U⁷⁵⁺ with a weaker or stronger exclusion principle

U⁷⁵⁺ (chlorine-like uranium) has 17 electrons and a fixed nucleus, with H = Σᵢ(−½∇ᵢ² − 92/rᵢ) + W (continuum, nonrelativistic, atomic units), where W sums 1/rᵢⱼ over 136 pairs. Suppose that the electrons were fermions with g spin states: g = 2 is the real case, and g = 17 has the same lowest energy as bosons. Bound the lowest energy E(g) for g = 1, 2, 4, 6, 8 and 17.

Bounds on energies and on their ratios are rounded outwards (lower ones down, upper ones up). Gaps and percentages come from the printed numbers.

Without W, shell n holds gn² particles at −4232/n²:

g | shell populations | Σ 1/(2n²) | E(g) ≥
1 | 1, 4, 9, 3 | 51/32 | −13490
2 | 2, 8, 7 | 43/18 | −20220
4 | 4, 13 | 29/8 | −30682
6 | 6, 11 | 35/8 | −37030
8 | 8, 9 | 41/8 | −43378
17 | 17 | 17/2 | −71944

Smearing the 17 electrons to Gaussians of width s lowers their repulsion, and their difference from a screening charge (charges q shaped like exp(−r²/a²)) has a positive Coulomb energy. Dropping that square gives Onsager's inequality W ≥ Σᵢu(rᵢ) − D, with u(r) = maxₛ[Σq erf(r/√(a² + s²))/r − 1/(√(2π)s)] and D = ΣΣqq′/√(π(a² + a′²)). That leaves independent electrons, whose lowest levels we add up. This holds for every g, with g(2l + 1) places in each level of −½∇² − 92/r + u.

For g = 1, (q, a) = (1, 0.021), (3, 0.048), (8.2, 0.11), (4.8, 0.24) gives D ≤ 1011.58 and, per electron, the lower bounds 1s −4049.88, 2s −918.37, 2p³ −909.42, 3s −376.31, 3p³ −371.58, 3d⁵ −362.54, 4s −201.94, 4p² −199.58, so E(1) ≥ −11601.36 − 1011.58 ≥ −12613. Hartree–Fock for 1s 2s 2p³ 3s 3p³ 3d⁵ 4s 4p² gives E(1) ≤ −12528.

For g = 2, (q, a) = (1.8, 0.016), (6.8, 0.047), (8.4, 0.14) gives D ≤ 1510.05 (the unrounded sum of self-energies near 80.8, 392, 201 and cross terms near 278, 121, 436) and, per electron, the lower bounds 1s² −3963.73, 2s² −882.81, 2p⁶ −866.53, 3s² −364.12, 3p⁵ −357.60, so E(2) ≥ −17408.50 − 1510.05 ≥ −18919. Hartree–Fock for [Ne] 3s² 3p⁵ gives E(2) ≤ −18743.

For g = 4, (q, a) = (2.5, 0.012), (5, 0.034), (9.5, 0.067) gives D ≤ 2536.80 and, per electron, the lower bounds 1s⁴ −3834.36, 2s⁴ −834.40, 2p⁹ −808.70, so E(4) ≥ −25953.34 − 2536.80 ≥ −28491. Hartree–Fock for 1s⁴ 2s⁴ 2p⁹ gives E(4) ≤ −28152.

For g = 6, (q, a) = (2.1, 0.0095), (3.3, 0.018), (5.6, 0.046), (6, 0.076) gives D ≤ 2874.83 and, per electron, the lower bounds 1s⁶ −3782.39, 2s⁶ −828.73, 2p⁵ −801.59, so E(6) ≥ −31674.67 − 2874.83 ≥ −34550. Hartree–Fock for 1s⁶ 2s⁶ 2p⁵ gives E(6) ≤ −34116.

For g = 8, (q, a) = (2.3, 0.0084), (5, 0.017), (7.9, 0.057), (1.8, 0.11) gives D ≤ 3339.09 and, per electron, the lower bounds 1s⁸ −3725.49, 2s⁸ −822.52, 2p −793.99, so E(8) ≥ −37178.07 − 3339.09 ≥ −40518. Hartree–Fock for 1s⁸ 2s⁸ 2p gives E(8) ≤ −39969.

For g = 17, (q, a) = (2.6, 0.0069), (9.3, 0.014), (5.1, 0.026) gives D ≤ 7371.25 (the unrounded sum of self-energies near 391, 2465, 399 and cross terms near 1748, 556, 1812) and, per electron, the lower bounds 1s¹⁷ −3421.98, so E(17) ≥ −58173.66 − 7371.25 ≥ −65545. Hartree–Fock for 1s¹⁷ gives E(17) ≤ −64365. By hand, 17 copies of exp(−ζr) with ζ = 92 − 5 × 16/16 = 87 give −17ζ²/2 ≤ −64336.

Each gap, split by evaluating the steps in the determinant, against its exchange and self-interaction energy X (uncertified):

g | gap | gap/upper bound's size | smearing loss | dropped square | the rest | X | gap/X
1 | 85 | 0.68% | 32 | 52 | 1 | 160 | 0.53
2 | 176 | 0.94% | 80 | 94 | 2 | 196 | 0.90
4 | 339 | 1.2% | 159 | 177 | 3 | 263 | 1.3
6 | 434 | 1.3% | 204 | 228 | 2 | 280 | 1.6
8 | 549 | 1.4% | 253 | 292 | 4 | 299 | 1.8
17 | 1180 | 1.8% | 517 | 657 | 6 | 458 | 2.6

Thomas–Fermi theory would make E proportional to g^(2/3), which ratios of the bounds can test.

g | (g/2)^(2/3) | E(g)/E(2), certified | that scaling is
1 | 0.630 | 0.662 to 0.673 | too small
4 | 1.587 | 1.488 to 1.521 | too large
6 | 2.080 | 1.803 to 1.844 | too large
8 | 2.520 | 2.112 to 2.162 | too large
17 | 4.165 | 3.402 to 3.498 | too large

So the exclusion principle costs U⁷⁵⁺ between 45446 and 46802 hartree.